Masses 1, 2, 5 and 10 with charges 2, 2, 1 and 1 in a 3D trap, at coupling 0.2

In the 3D continuum (ħ = 1), with no exchange symmetry imposed,
H = p₁²/2 + p₂²/4 + p₃²/10 + p₄²/20 + r₁² + r₂² + r₃²/2 + r₄²/2 + 0.8/r₁₂ + 0.4/r₁₃ + 0.4/r₁₄ + 0.4/r₂₃ + 0.4/r₂₄ + 0.2/r₃₄.
Bound the lowest energy E.

Final and intermediate bounds are rounded outwards (lower ones down, upper ones up), with their coefficients rounded in the safe direction. Gaps come from the printed bounds.

1. No repulsion. Dropping the positive repulsion leaves independent oscillators, so E ≥ (3/2)(√2 + 1 + √5/5 + √10/10) ≥ 4.766.

2. Tangents. By convexity in r², g/r ≥ 3g/(2d) − gr²/(2d³):
d = 1.5: 0.8/r₁₂ ≥ 0.8 − 0.238r₁₂²/2
d = 1.5: 0.4/r₁₃ ≥ 0.4 − 0.119r₁₃²/2
d = 1.4: 0.4/r₁₄ ≥ 0.4285 − 0.146r₁₄²/2
d = 1.4: 0.4/r₂₃ ≥ 0.4285 − 0.146r₂₃²/2
d = 1.3: 0.4/r₂₄ ≥ 0.4615 − 0.183r₂₄²/2
d = 1.3: 0.2/r₃₄ ≥ 0.2307 − 0.092r₃₄²/2
The potential is then at least 2.7492 + Σ Kᵢⱼrᵢ·rⱼ/2, with K = [1.497, 0.238, 0.119, 0.146; 0.238, 1.433, 0.146, 0.183; 0.119, 0.146, 0.643, 0.092; 0.146, 0.183, 0.092, 0.579].

3. A sum of squares. For symmetric B and the mass matrix M, Σ ‖(∇ⱼ + (Br)ⱼ)ψ‖²/(2mⱼ) ≥ 0 says that the kinetic energy plus r·BM⁻¹Br/2 is at least (3/2)Σ Bᵢᵢ/mᵢ. B = [1.21, 0.11, 0.07, 0.09; 0.11, 1.67, 0.11, 0.16; 0.07, 0.11, 1.76, 0.13; 0.09, 0.16, 0.13, 2.33] leaves
K − BM⁻¹B = [0.02506, 0.01007, 0.00244, 0.00551; 0.01007, 0.02147, 0.00565, −0.00064; 0.00244, 0.00565, 0.01084, 0.00085; 0.00551, −0.00064, 0.00085, 0.01183],
which is diagonally dominant, hence nonnegative. Dropping it, E ≥ 2.7492 + (3/2)(1.21 + 1.67/2 + 1.76/5 + 2.33/10) ≥ 6.694.

4. A Gaussian trial state. In exp(−r·Cr/20), ⟨pᵢ²⟩ = 0.15Cᵢᵢ, and each Cartesian component has the covariance 5C⁻¹. A component of rᵢⱼ has the variance σ² = 5(C⁻¹ᵢᵢ + C⁻¹ⱼⱼ − 2C⁻¹ᵢⱼ), and ⟨1/rᵢⱼ⟩ = √(2/π)/σ. Take C = [12, 1, 1, 1; 1, 16, 2, 2; 1, 2, 16, 2; 1, 2, 2, 21], whose leading minors are 12, 191, 2996, 61432, with C⁻¹ = [5180, −266, −266, −196; −266, 3951, −437, −322; −266, −437, 3951, −322; −196, −322, −322, 2996]/61432.
Kinetic energy: 0.075(12 + 16/2 + 16/5 + 21/10) = 1.8975
Trap: (15/2)(2·5180 + 2·3951 + 3951 + 2996)/61432 ≤ 3.0777
Repulsion: √(24572.8/π)·(0.8/√9663 + 0.4/√9663 + 0.4/√8568 + 0.4/√8776 + 0.4/√7591 + 0.2/√7591) ≤ 2.4486
So E ≤ 1.8975 + 3.0777 + 2.4486 ≤ 7.424.

Result: 6.694 ≤ E ≤ 7.424. The gap is 27.5% of the trial energy's rise above step 1, 2.658.

Second case. With no exchange symmetry imposed,
H = p₁²/2 + p₂²/4 + p₃²/10 + p₄²/20 + r₁² + r₂² + r₃²/2 + r₄²/2 + 2/r₁₂ + 1/r₁₃ + 1/r₁₄ + 1/r₂₃ + 1/r₂₄ + 0.5/r₃₄.

1. No repulsion. As in the last case.

2. Tangents. By convexity in r², g/r ≥ 3g/(2d) − gr²/(2d³):
d = 1.7: 2/r₁₂ ≥ 1.7647 − 0.408r₁₂²/2
d = 1.7: 1/r₁₃ ≥ 0.8823 − 0.204r₁₃²/2
d = 1.6: 1/r₁₄ ≥ 0.9375 − 0.245r₁₄²/2
d = 1.6: 1/r₂₃ ≥ 0.9375 − 0.245r₂₃²/2
d = 1.5: 1/r₂₄ ≥ 1 − 0.297r₂₄²/2
d = 1.5: 0.5/r₃₄ ≥ 0.5 − 0.149r₃₄²/2
The potential is then at least 6.022 + Σ Kᵢⱼrᵢ·rⱼ/2, with K = [1.143, 0.408, 0.204, 0.245; 0.408, 1.05, 0.245, 0.297; 0.204, 0.245, 0.402, 0.149; 0.245, 0.297, 0.149, 0.309].

3. A sum of squares. B = [1.04, 0.23, 0.13, 0.17; 0.23, 1.39, 0.22, 0.3; 0.13, 0.22, 1.3, 0.23; 0.17, 0.3, 0.23, 1.43] leaves
K − BM⁻¹B = [0.02868, −0.00187, 0.00579, 0.00341; −0.00187, 0.01237, −0.0019, −0.00362; 0.00579, −0.0019, 0.01761, 0.00121; 0.00341, −0.00362, 0.00121, 0.02003],
which is diagonally dominant, hence nonnegative. Dropping it, E ≥ 6.022 + (3/2)(1.04 + 1.39/2 + 1.3/5 + 1.43/10) = 9.229.

4. A Gaussian trial state. Take C = [10, 3, 2, 2; 3, 13, 2, 3; 2, 2, 12, 2; 2, 3, 2, 14], whose leading minors are 10, 121, 1384, 17952, with C⁻¹ = [1992, −384, −240, −168; −384, 1552, −152, −256; −240, −152, 1588, −160; −168, −256, −160, 1384]/17952.
Kinetic energy: 0.075(10 + 13/2 + 12/5 + 14/10) = 1.5225
Trap: (15/2)(2·1992 + 2·1552 + 1588 + 1384)/17952 ≤ 4.2029
Repulsion: √(7180.8/π)·(2/√4312 + 1/√4060 + 1/√3712 + 1/√3444 + 1/√3448 + 0.5/√3292) ≤ 5.0367
So E ≤ 1.5225 + 4.2029 + 5.0367 ≤ 10.763.

Result: 9.229 ≤ E ≤ 10.763. The gap is 25.6% of the trial energy's rise above step 1, 5.997.

Third case. With no exchange symmetry imposed,
H = p₁²/2 + p₂²/4 + p₃²/10 + p₄²/20 + r₁² + r₂² + r₃²/2 + r₄²/2 + 4/r₁₂ + 2/r₁₃ + 2/r₁₄ + 2/r₂₃ + 2/r₂₄ + 1/r₃₄.

1. No repulsion. Dropping the positive repulsion leaves independent oscillators, so E ≥ (3/2)(√2 + 1 + √5/5 + √10/10) ≥ 4.76.

2. Tangents. By convexity in r², g/r ≥ 3g/(2d) − gr²/(2d³):
d = 2: 4/r₁₂ ≥ 3 − 0.5r₁₂²/2
d = 2: 2/r₁₃ ≥ 1.5 − 0.25r₁₃²/2
d = 2: 2/r₁₄ ≥ 1.5 − 0.25r₁₄²/2
d = 2: 2/r₂₃ ≥ 1.5 − 0.25r₂₃²/2
d = 1.9: 2/r₂₄ ≥ 1.578 − 0.292r₂₄²/2
d = 2: 1/r₃₄ ≥ 0.75 − 0.125r₃₄²/2
The potential is then at least 9.828 + Σ Kᵢⱼrᵢ·rⱼ/2, with K = [1, 0.5, 0.25, 0.25; 0.5, 0.958, 0.25, 0.292; 0.25, 0.25, 0.375, 0.125; 0.25, 0.292, 0.125, 0.333].

3. A sum of squares. B = [0.96, 0.3, 0.18, 0.18; 0.3, 1.29, 0.22, 0.29; 0.18, 0.22, 1.23, 0.15; 0.18, 0.29, 0.15, 1.55] leaves
K − BM⁻¹B = [0.02368, 0.00536, −0.00278, 0.0004; 0.00536, 0.01786, −0.00437, −0.0006; −0.00278, −0.00437, 0.01357, 0.00055; 0.0004, −0.0006, 0.00055, 0.0138],
which is diagonally dominant, hence nonnegative. Dropping it, E ≥ 9.828 + (3/2)(0.96 + 1.29/2 + 1.23/5 + 1.55/10) ≥ 12.83.

4. A Gaussian trial state. Take C = [9, 4, 2, 2; 4, 11, 3, 3; 2, 3, 9, 2; 2, 3, 2, 12], whose leading minors are 9, 83, 670, 7323, with C⁻¹ = [991, −314, −100, −70; −314, 868, −190, −133; −100, −190, 919, −89; −70, −133, −89, 670]/7323.
Kinetic energy: 0.075(9 + 11/2 + 9/5 + 12/10) ≤ 1.313
Trap: (15/2)(2·991 + 2·868 + 919 + 670)/7323 ≤ 5.436
Repulsion: √(2929.2/π)·(4/√2487 + 2/√2110 + 2/√1801 + 2/√2167 + 2/√1804 + 1/√1767) ≤ 8.694
So E ≤ 1.313 + 5.436 + 8.694 ≤ 15.45.

Result: 12.83 ≤ E ≤ 15.45. The gap is 24.5% of the trial energy's rise above step 1, 10.69.